Magnetization steps of spins 3/2 on a ring of 13

All 13 sites have spin s = 3/2. H = Σ J Sᵢ·Sⱼ over 13 bonds:
J = 1 on 1–2, 1–13, 2–3, 3–4, 4–5, 5–6, 6–7, 7–8, 8–9, 9–10, 10–11, 11–12, 12–13
Bound the lowest energy E(S) of each total spin. With M the total Sᶻ, which M are provably the ground state's in H − hM?

Bounds on E(S) are rounded outwards (lower ones down, upper ones up), and the largest ε is rounded up. Gaps, steps and percentages come from the printed numbers.

The polarized state has E(39/2) = 13×2.25 = 29.25. A magnon Σ uᵢS⁻ᵢ lowers this by ε if εuᵢ = Σⱼ J sⱼ(uᵢ − uⱼ). Here Σⱼ J sⱼ is 3 on every site, which leads to ε(ε⁶ − (39/2)ε⁵ + (585/4)ε⁴ − (1053/2)ε³ + (7371/8)ε² − (22113/32)ε + 9477/64)² = 0. The largest ε is just under 5.9129 (2-fold). With each spin split into 2s spins 1/2, magnons are bosons whose hard cores and SᶻSᶻ repulsion (J > 0) only raise the energy, so E(39/2 − k) ≥ 29.25 − 5.9129k, and ε is the saturation field.

For S = 13/2, split H − 2M into solvable pieces and their symmetry images, whose minima add up to a lower bound. S(A) sums the spins on the sites A, and a ⊗ b → c gives the sizes of two spins and of their sum. M′ is a piece's own M:
  S₁·S₂ − M′ is least at 3/2 ⊗ 3/2 → 0: −3.75 − 1×0 = −3.75 [13 images]
The pieces' fields total 2×1 = 2 on every site. The sum is −13×3.75 = −48.75, so at M = S, E(S) ≥ −48.75 + 2S.

A moment bound minimizes ⟨H⟩ requiring only ⟨O†O⟩ ≥ 0 for spin polynomials O of a given degree (at degree 3, scalars and vectors on connected sites), and that S² acts as S(S+1) in the moments used. From degree 2 it also uses two facts about a sector's lowest state: ⟨[H, Sᵢ·Sⱼ×Sₖ]⟩ = 0, and ⟨[O, [H, O]]⟩ ≥ 0 for O = Σ c Sᵢ·Sⱼ. At S = 13/2 the sizes are 6 (<0.1 s), 153 (0.2 s) and 253 (0.3 s) moments. Certified bounds on E(S), with the pieces retuned for each S:
S | multiplets | magnons ≥ | pieces ≥ | degree 1 ≥ | degree 2 ≥ | degree 3 ≥ | trial ≤
37/2 | 12 | 23.337 | 23.250 | 7.360 | 22.956 | 23.280 | 23.338
35/2 | 78 | 17.424 | 17.250 | 1.750 | 16.967 | 17.343 | 17.571
33/2 | 364 | 11.511 | 11.250 | −3.556 | 11.285 | 11.694 | 12.042
31/2 | 1352 | 5.598 | 5.250 | −8.559 | 5.911 | 6.369 | 6.790
29/2 | 4212 | −0.315 | −0.750 | −13.259 | 0.845 | 1.338 | 1.825
27/2 | 11,362 | −6.228 | −6.750 | −17.656 | −3.912 | −3.398 | −2.853
25/2 | 27,092 | −12.141 | −11.750 | −21.750 | −8.359 | −7.836 | −7.242
23/2 | 57,915 | −18.054 | −15.750 | −25.540 | −12.495 | −11.973 | −11.338
21/2 | 112,112 | −23.967 | −19.750 | −29.027 | −16.319 | −15.808 | −15.137
19/2 | 197,912 | −29.879 | −23.750 | −32.211 | −19.830 | −19.339 | −18.637
17/2 | 320,112 | −35.792 | −27.750 | −35.091 | −23.026 | −22.563 | −21.835
15/2 | 475,696 | −41.705 | −31.750 | −37.669 | −25.904 | −25.478 | −24.730
13/2 | 649,936 | −47.618 | −35.750 | −39.943 | −28.463 | −28.081 | −27.329
11/2 | 815,112 | −53.531 | −37.750 | −41.914 | −30.698 | −30.363 | −29.596
9/2 | 933,712 | −59.444 | −39.000 | −43.582 | −32.603 | −32.316 | −31.561
7/2 | 966,602 | −65.357 | −39.000 | −44.946 | −34.166 | −33.928 | −33.210
5/2 | 884,520 | −71.270 | −39.000 | −46.007 | −35.374 | −35.180 | −34.541
3/2 | 679,172 | −77.183 | −39.000 | −46.765 | −36.217 | −36.052 | −35.558
1/2 | 369,512 | −83.096 | −39.000 | −47.220 | −36.690 | −36.525 | −36.264

Relative to the spectrum's width, about 29.25 + 36.264 = 65.514, the worst gaps to the trial energies are 71% for magnons (at S = 1/2), 13% for pieces (at S = 13/2), 24% for degree 1 (at S = 37/2), 1.8% for degree 2 (at S = 19/2) and 1.2% for degree 3 (at S = 11/2).

M = S is lowest wherever its trial energy − hS is below the lower bound − hS′ of every other spin S′. That proves these steps below saturation:
  M = 1/2 between h = 0 and −36.052 + 36.264 = 0.212
This, at 1/39 of the full M, spans 3.6% of the saturation field. The table leaves M = 3/2, 5/2, 7/2, 9/2, 11/2, 13/2, 15/2, 17/2, 19/2, 21/2, 23/2, 25/2, 27/2, 29/2, 31/2, 33/2, 35/2 and 37/2 undecided.